Four bosons in a triple well, in one dimension

Four bosons (ħ = m = 1) move in the continuum on the whole line, in the potential v(x) = −4.5 exp(−(x + 2.5)²) − 5 exp(−(x − 0.5)²) − 4.5 exp(−(x − 2.5)²). They have the Gaussian repulsion w(r) = 4 exp(−4r²). E is the lowest level, and E′ the second level.

Bounds, including those on v, orbital energies and Onsager's cost, are rounded outwards (lower ones down, upper ones up). Gaps come from the printed numbers.

Cutting the line at ±8 with Neumann conditions can only lower E, and v ≥ −0.001 outside. With one, two, three or four particles out there, their repulsion dropped and the rest bounded as below, the energy is at least −10.638 − 0.001 = −10.639, −7.414 − 2 × 0.001 = −7.416, −4.011 − 3 × 0.001 = −4.014 or −4 × 0.001 = −0.004. So a lower bound for |x| < 8 holds on the whole line, up to −10.639.

Inside the cuts, orbitals 1 to 4 have energies of at least −4.011, −3.334, −3.198, −1.838. Dropping w gives E ≥ −4 × 4.011 = −16.044.

Onsager: w is positive definite, so the four particles with countercharges 0.2, 0.7 and 0.6 at −2.5, 0.5 and 2.5 have energy ≥ 0, self-terms included. In place of their repulsion, v gains 0.2w(|x + 2.5|) + 0.7w(|x − 0.5|) + 0.6w(|x − 2.5|), at a cost of ½(4 + 0.2² + 0.7² + 0.6²)w(0) + 0.42w(2) + 0.14w(3) + 0.12w(5) ≤ 9.781. The new levels inside the cuts give E ≥ −4 × 2.802 − 9.781 = −20.989, worse than dropping w.

A preliminary trial state gives E ≤ −12.9. Bazley's inequality w ≥ P[P(w + c)⁻¹P]⁻¹P − c holds for any projection P and shift c > 0. If P keeps the orbital products with energy under the cutoff −12.9 + 6c, all others stay at or above −12.9, and a finite matrix gives the bound. Projected singly, the pairs in the orbitals (1,1,1,1), even or odd under exchange, would trade means for harmonic means:
pair | number | ⟨w⟩ | 1/⟨1/(w + 0.2)⟩ − 0.2
(1,1) even | 6 | 1.278 | 0.233
First order is about −16.044 + 6 × 1.278 ≈ −8.376. The cutoff −11.7 keeps 33 states and gives −14.260. The best trial state's main configurations in the first eight orbitals have these uncertified weights.
orbitals | energy | in that matrix's lowest state | in the best trial state
(1,1,1,3) | −3 × 4.011 − 3.198 = −15.231 | 0.7638 | 0.5337
(1,1,2,3) | −2 × 4.011 − 3.334 − 3.198 = −14.554 | 0.1603 | 0.2165
(1,2,2,3) | −4.011 − 2 × 3.334 − 3.198 = −13.877 | 0.0284 | 0.0770
(1,1,3,4) | −2 × 4.011 − 3.198 − 1.838 = −13.058 | 0.0102 | 0.0749
(1,1,3,3) | −2 × 4.011 − 2 × 3.198 = −14.418 | 0.0075 | 0.0174
(1,1,2,2) | −2 × 4.011 − 2 × 3.334 = −14.690 | 0.0089 | 0.0096
(2,2,2,3) | −3 × 3.334 − 3.198 = −13.200 | 0.0013 | 0.0068
all others | – | 0.0196 | 0.0641

Rayleigh–Ritz with walls at ±8 gives upper bounds, and gaps are relative to w's effect, 2.95.
c | cutoff | Neumann states | lower | upper | gap | time
0.2 | −11.7 | 33 | −14.26 | −12.86 | 47% | 60 ms
0.5 | −9.9 | 91 | −13.69 | −12.92 | 26% | 80 ms
1 | −6.9 | 342 | −13.35 | −13.06 | 9.8% | 0.18 s
1.5 | −3.9 | 971 | −13.22 | −13.09 | 4.4% | 0.85 s
With fewer states, Neumann cuts at ±3 give −14.137 inside but only −15.018 outside, and walls there give −11.501. Neumann cuts at ±5 give −13.350 inside and −10.632 outside, and walls there give −13.058. Altogether −13.22 ≤ E ≤ −13.09.

The same method encloses the other states.
state | bound without w (inside the cuts) | main orbitals and weight | lower | upper | minus E
second level | −15.367 | (1,1,3,3), 49% | −12.44 | −12.31 | [0.65, 0.91]
third level | −15.231 | (1,2,2,3), 20% | −12.10 | −11.95 | [0.99, 1.27]

Other repulsions give:
w | E | E′ − E
0.4 exp(−4r²) | [−15.376, −15.362] | [0.4711, 0.4922]
exp(−4r²) | [−14.600, −14.551] | [0.066, 0.146]
2 exp(−4r²) | [−14.06, −13.90] | [0.23, 0.66]
6 exp(−4r²) | [−12.79, −12.46] | [0.44, 1.05]